Is Seidl's plan optimal for three electrons with a softened Coulomb repulsion?

On a continuous line, the unit cells from x = 0 to 10 have constant densities ρ = A 0.1, B 0.3, C 0.6, D 0.3, E 0.2, F 0.1, G 0.2, H 0.2, J 0.4, K 0.6. Pairs at distance d repel with w = 1/√(d² + 20.25). V is the least mean repulsion of any plan, a joint distribution of the 3 positions with density ρ.

Bounds on V are rounded outwards (lower ones down, upper ones up), and percentages come from the printed numbers. Numbers after “at least” are rounded down, and those after “within” up, as is the constant κ.

With ∫xρ = 16.4 and ∫x²ρ = 118.20, the mean d² of a pair is at most (118.20 − 268.96/3) ≈ 28.5, which would need a fixed centre of mass. As w is falling and convex in d², V ≥ 0.429.

The running totals of ρ are 0.1, 0.4, 1, 1.3, 1.5, 1.6, 1.8, 2, 2.4, 3. Seidl's plan puts particles where they reach t, t + 1 and t + 2, for t uniform in (0, 1), moving linearly through
t | positions | repulsion, at the unrounded positions
0 | 0, 3, 8 | 0.443
0.1 | 1, 3.33, 8.25 | 0.465
0.3 | 1.67, 4, 8.75 | 0.469
0.4 | 2, 4.5, 9 | 0.472
0.5 | 2.17, 5, 9.17 | 0.471
0.6 | 2.33, 6, 9.33 | 0.471
0.8 | 2.67, 7, 9.67 | 0.471
1 | 3, 8, 10 | 0.472
Integrating over t gives V ≤ 0.4685866. The plan would be optimal if w were convex in d, but w is concave below d ≈ 3.18. The tangent at d = 5.73 stays under w down to 0, and using it on that stretch makes w convex and gives V ≥ 0.4581037. The two differ because neighbours come within 2.00.

A plan on cell centres becomes a continuous one, with the same distances, when all particles slide together across their cells. This one gives V ≤ 0.4677:
probability | cells | d | repulsion, rounded
0.1 | AEJ | 4, 8, 4 | 0.16609 + 0.10895 + 0.16609 = 0.44113
0.1 | BEK | 3, 8, 5 | 0.18490 + 0.10895 + 0.14866 = 0.44251
0.1 | BFK | 4, 8, 4 | 0.16609 + 0.10895 + 0.16609 = 0.44113
0.1 | BGK | 5, 8, 3 | 0.14866 + 0.10895 + 0.18490 = 0.44251
0.1 | CDJ | 1, 6, 5 | 0.21693 + 0.13333 + 0.14866 = 0.49892
0.2 | CDK | 1, 7, 6 | 0.21693 + 0.12017 + 0.13333 = 0.47043
0.1 | CGK | 4, 7, 3 | 0.16609 + 0.12017 + 0.18490 = 0.47116
0.2 | CHJ | 5, 6, 1 | 0.14866 + 0.13333 + 0.21693 = 0.49892

For a lower bound, take any plan and round each coordinate up or down at random, independently and without bias, to a mesh of spacing h. That adds a variance of h²/6 on average, so if w″ ≤ κ the repulsion rises by at most κh²/6 for each pair, or κh²/2 in all. Here w″ peaks at d² = 30.375, and κ = 0.00223 suffices. Whatever the plan, each cell's weight goes equally to its ends, giving node occupations m. So for any potential u on the nodes, the rounded plan costs at least the mesh bound, Σmu + min(repulsion − Σu), minimized over all their configurations. For h = 1, with an optimal u rounded:
x = 0, 1, 2, 3, 4, 5, 6, 7, 8, 9, 10: m = 0.05, 0.2, 0.45, 0.45, 0.25, 0.15, 0.15, 0.2, 0.3, 0.5, 0.3; u = 0, 0.0284, 0.0569, 0.0848, 0.0949, 0.0935, 0.0944, 0.0958, 0.0857, 0.0587, 0.0293
Rounded down, Σmu is 0.20436 and the minimum is 0.26049, with particles at 2, 7 and 9.

Finer meshes, with upper bounds from sliding plans across cells of side h (the best of which stands for V in gap/V), give
h | nodes | mesh bound | κh²/2, rounded up | V ≥ | V ≤ | gap/V | time
1 | 11 | 0.4648 | 0.0012 | 0.4636 | 0.4677 | 0.88% | 0.02 s
1/2 | 21 | 0.46566 | 0.00028 | 0.46538 | 0.46628 | 0.19% | 0.02 s
1/4 | 41 | 0.465844 | 0.000070 | 0.465774 | 0.466013 | 0.051% | 0.03 s
1/8 | 81 | 0.465893 | 0.000018 | 0.465875 | 0.465938 | 0.014% | 0.09 s
1/16 | 161 | 0.4659053 | 0.0000044 | 0.4659009 | 0.4659166 | 0.0034% | 0.4 s
1/32 | 321 | 0.4659090 | 0.0000011 | 0.4659079 | 0.4659113 | 0.00073% | 3 s

In the finest mesh plan, particles come as close as 0.031, and the centre of mass has variance 0.37, against 0.89 in Seidl's. A particle's mean distance to its nearest neighbour, by its cell, is (uncertified)
cell | A | B | C | D | E | F | G | H | J | K
Seidl's plan | 2.67 | 2.36 | 3.88 | 2.44 | 2.54 | 3.22 | 3.00 | 2.33 | 4.81 | 3.12
mesh plan | 3.66 | 4.07 | 2.86 | 0.90 | 3.55 | 3.79 | 3.29 | 0.97 | 2.99 | 4.34

The best of these bounds are 0.4659079 ≤ V ≤ 0.4659113, so Seidl's plan is too high by at least 0.57%. Changing the range in w = 1/√(d² + s), and taking the better of the mesh h = 1/16 and the bounds from Seidl's plan:
s | V ≥ | V ≤ | Seidl's plan | which is
2.25 | 0.6845 | 0.6846 | 0.6846 | optimal, as the tangent at d = 1.91 leaves w unchanged at all its distances
6.25 | 0.605339 | 0.605377 | 0.605377 | within 0.0063%, but not proved optimal
49 | 0.35086 | 0.35088 | 0.35433 | too high by at least 0.98%
182.25 | 0.207411 | 0.207414 | 0.208543 | too high by at least 0.54%